The one-dimensional soft-Coulomb model of [He–He–H]⁺

Four electrons on a continuous line repel by w(r) = 1/√(r² + 1), in atomic units. Fixed nuclei of charges 2, 2 and 1 at x = −2.5, 0 and 2.5 attract each with v(x) = −2/√((x + 2.5)² + 1) − 2/√(x² + 1) − 1/√((x − 2.5)² + 1). E is the lowest singlet. Nuclear repulsion is not included.

Bounds, including those on v, orbital energies and Onsager's cost, are rounded outwards (lower ones down, upper ones up). Gaps and the percentage recovered come from the printed numbers.

Cutting the line at ±11 with Neumann conditions can only lower E, and v ≥ −0.489 outside. With one, two, three or four electrons out there, their repulsion dropped and the rest bounded as below, the energy is at least −6.316 − 0.489 = −6.805, −4.895 − 2 × 0.489 = −5.873, −2.758 − 3 × 0.489 = −4.225 or −4 × 0.489 = −1.956. So a lower bound for |x| < 11 holds on the whole line, up to −6.805.

At the nuclei, v(−2.5) = −2 − 2/√7.25 − 1/√26 = −2.939, v(0) = −2/√7.25 − 2 − 1/√7.25 = −3.114 and v(2.5) = −2/√26 − 2/√7.25 − 1 = −2.135. Inside the cuts, orbitals 1 to 6 have energies of at least −2.758, −2.353, −1.871, −1.479, −1.119, −0.860. Dropping w gives E ≥ −2 × 2.758 − 2 × 2.353 = −10.222.

Onsager: w is positive definite, so the four electrons with countercharges 1.4, 1.4 and 0.8 at −2.5, 0 and 2.5 have energy ≥ 0, self-terms included. In place of their repulsion, v becomes −0.6/√((x + 2.5)² + 1) − 0.6/√(x² + 1) − 0.2/√((x − 2.5)² + 1), at a cost of ½(4 + 1.4² + 1.4² + 0.8²)w(0) + 3.08w(2.5) + 1.12w(5) ≤ 5.644. The new levels inside the cuts give E ≥ −2 × 0.740 − 2 × 0.499 − 5.644 = −8.122, recovering 71% of w's effect (about 2.96).

A preliminary trial state gives E ≤ −7.26. Bazley's inequality w ≥ P[P(w + c)⁻¹P]⁻¹P − c holds for any projection P and shift c > 0. If P keeps the orbital products with energy under the cutoff −7.26 + 6c, all others stay at or above −7.26, and a finite matrix gives the bound. Projected singly, the pairs in the orbitals (1,1,2,2), even or odd under exchange, would trade means for harmonic means:
pair | number | ⟨w⟩ | 1/⟨1/(w + 0.1)⟩ − 0.1
(1,1) even | 1 | 0.680 | 0.604
(1,2) odd | 3 | 0.567 − 0.141 ≈ 0.426 | 0.387
(1,2) even | 1 | 0.567 + 0.141 ≈ 0.708 | 0.635
(2,2) even | 1 | 0.562 | 0.446
First order is about −10.222 + 0.680 + 3 × 0.426 + 0.708 + 0.562 ≈ −6.994. The cutoff −6.66 keeps 155 singlets and gives −7.273. The best trial state's main configurations in the first eight orbitals have these uncertified weights.
orbitals | energy | in that matrix's lowest state | in the best trial state
(1,1,2,2) | −2 × 2.758 − 2 × 2.353 = −10.222 | 0.6591 | 0.6533
(1,1,2,4) | −2 × 2.758 − 2.353 − 1.479 = −9.348 | 0.1352 | 0.1373
(1,2,2,3) | −2.758 − 2 × 2.353 − 1.871 = −9.335 | 0.0967 | 0.0969
(1,1,2,3) | −2 × 2.758 − 2.353 − 1.871 = −9.740 | 0.0777 | 0.0790
(1,1,3,3) | −2 × 2.758 − 2 × 1.871 = −9.258 | 0.0131 | 0.0134
(1,2,3,4) | −2.758 − 2.353 − 1.871 − 1.479 = −8.461 | 0.0032 | 0.0033
(1,1,2,6) | −2 × 2.758 − 2.353 − 0.860 = −8.729 | 0.0021 | 0.0021
all others | – | 0.0129 | 0.0147

Rayleigh–Ritz with walls at ±11 gives upper bounds, and gaps are relative to w's effect, 2.96.
c | cutoff | Neumann states | lower | upper | gap | time
0.1 | −6.66 | 155 | −7.2727 | −7.2627 | 0.34% | 90 ms
0.3 | −5.46 | 501 | −7.2671 | −7.2637 | 0.11% | 0.22 s
0.5 | −4.26 | 1244 | −7.2655 | −7.2640 | 0.051% | 0.87 s
With fewer states, Neumann cuts at ±4 give −7.430 inside but only −8.422 outside, and walls there give −7.052. Neumann cuts at ±7 give −7.268 inside and −7.137 outside, and walls there give −7.263. Altogether −7.2655 ≤ E ≤ −7.2640.

Moving the three nuclei gives:
spacings | nuclear repulsion | that plus E
1.5, 1.5 | 6w(1.5) + 2w(3) = 3.9607 | [−4.3983, −4.3934]
2, 2 | 6w(2) + 2w(4) = 3.1684 | [−4.6065, −4.6025]
2.5, 2.5 | 6w(2.5) + 2w(5) = 2.62058 | [−4.6450, −4.6434]
3, 3 | 6w(3) + 2w(6) = 2.2262 | [−4.6254, −4.6222]
4, 4 | 6w(4) + 2w(8) = 1.7033 | [−4.5574, −4.5518]
So along this path the total has a local minimum between (2, 2) and (3, 3).